Gap of an XYZ ferromagnet at its factorizing field on the breathing pyrochlore lattice

Spins ½ sit on the breathing pyrochlore lattice (each site has 3 up-tetrahedron bonds and 3 down-tetrahedron bonds). H sums a term h over the bonds: P + Q on up-tetrahedron bonds and (1/2)P + (1/2)Q on down-tetrahedron bonds, where P projects on |↑↑⟩ − 2|↓↓⟩ and Q on the singlet. Bound the least nonzero level Δ in the limit of large tori.

All bounds are rounded outwards (lower ones down, upper ones up). The percentage width comes from the printed bounds.

In Pauli matrices, h = 1/2 − (9/20)XX′ − (1/20)YY′ − (3/20)(Z + Z′) on up-tetrahedron bonds and h = 1/4 − (9/40)XX′ − (1/40)YY′ − (3/40)(Z + Z′) on down-tetrahedron bonds. The two uniform products of |↑⟩ ± (√2/2)|↓⟩ have zero energy, and overlap by 1/3 per site. This H also governs the second moments of a random circuit of Haar gates on sites of dimension 3.

Upper bounds. Call one ground state's spin 0 and the orthogonal spin 1. Then h on up-tetrahedron bonds gives 01 the energy 9/10 and 11 the energy 1/5, with amplitude −1/10 for 01 ↔ 10 and −√2/5 for 01 ↔ 11; h on down-tetrahedron bonds gives 01 the energy 9/20 and 11 the energy 1/10, with amplitude −1/20 for 01 ↔ 10 and −√2/10 for 01 ↔ 11. Waves of a few flips become orthogonal to both ground states on large tori. One flip spread evenly over all sites costs 3 × 4/5 + 3 × 2/5 = 18/5. The normalized uniform waves of one flip, two on up-tetrahedron bonds and two on down-tetrahedron bonds have the matrix [[18/5,−2√3/5,−√3/5], [−2√3/5,61/10,0], [−√3/5,0,71/10]], whose lowest level gives Δ ≤ 3.40. Bloch waves of all configurations within 1, 2, 3 moves of one flip (16, 96, 662 per cell, 0.2 s) give 3.40, 3.35, 3.33, and 85.9% of the best one's weight is on single flips. Allowing up to 4 moves gains nothing in the first 3 digits.

Lower bounds come from H² ≥ γH. In H², products of disjoint bonds are ≥ 0, and adjacent ones obey {h,h′} ≥ −c(h + h′), with c set by the worse parity sector of three spins:
down-tetrahedron then down-tetrahedron, on ↑↑↑, ↓↓↑, ↓↑↓, ↑↓↓: h + h′ = [[4,−4,0,−4], [−4,13,−5,0], [0,−5,10,−5], [−4,0,−5,13]]/20, {h,h′} = [[8,−28,40,−28], [−28,80,−65,41], [40,−65,50,−65], [−28,41,−65,80]]/400, c = 3/20
down-tetrahedron then up-tetrahedron, on ↑↑↑, ↓↓↑, ↓↑↓, ↑↓↓: h + h′ = [[6,−4,0,−8], [−4,18,−10,0], [0,−10,15,−5], [−8,0,−5,21]]/20, {h,h′} = [[8,−28,40,−28], [−28,80,−65,41], [40,−65,50,−65], [−28,41,−65,80]]/200, c = 3√2/20 ≤ 0.213
up-tetrahedron then up-tetrahedron, on ↑↑↑, ↓↓↑, ↓↑↓, ↑↓↓: h + h′ = [[4,−4,0,−4], [−4,13,−5,0], [0,−5,10,−5], [−4,0,−5,13]]/10, {h,h′} = [[8,−28,40,−28], [−28,80,−65,41], [40,−65,50,−65], [−28,41,−65,80]]/100, c = 3/10
Also h² = h on up-tetrahedron bonds and h² = (1/2)h on down-tetrahedron bonds. So the weakest bonds, the up-tetrahedron ones, are left with γ = 1 − 4 × 0.3 − 6 × 0.213 ≈ −1.5, which proves nothing.

Knabe's argument squares the star of bonds at each site, which counts each adjacent pair once and each h² twice. The star of 6 has gap ≥ 0.436. Then the weakest bonds, the up-tetrahedron ones, are left with γ = 0.436 + 0.436 − 1 ≈ −0.13, which proves nothing.
The triangles of bonds have gap 7/5 or 7/10. Square each instead, correct the count of h², and pay c for the adjacent pairs left over. Then the weakest bonds, the down-tetrahedron ones, are left with γ = 2 × 0.7 − 1/2 − 6 × 0.213 ≈ −0.38, which proves nothing.

A semidefinite program instead splits H² − γH, sharing out its nearby products and each P and Q among clusters so that every cluster's operator is ≥ 0:
clusters added | shapes so far | unknown weights | Δ ≥ | seconds
three connected sites | 3 | 8 | 0.163 | 0.04
a site with its neighbours and all their mutual bonds | 4 | 28 | 1.05 | 0.2
loops of 3 and 6 sites | 5 | 36 | 1.38 | 0.3
all connected sets of 4 | 13 | 88 | 1.38 | 0.4
all connected sets of 5 | 29 | 316 | 1.91 | 1
two loops with a common bond, up to 7 sites | 31 | 368 | 2.47 | 2
Without the products of disjoint bonds, the last row would give 0.956.

So 2.47 ≤ Δ ≤ 3.33, a width of 26% of the upper bound.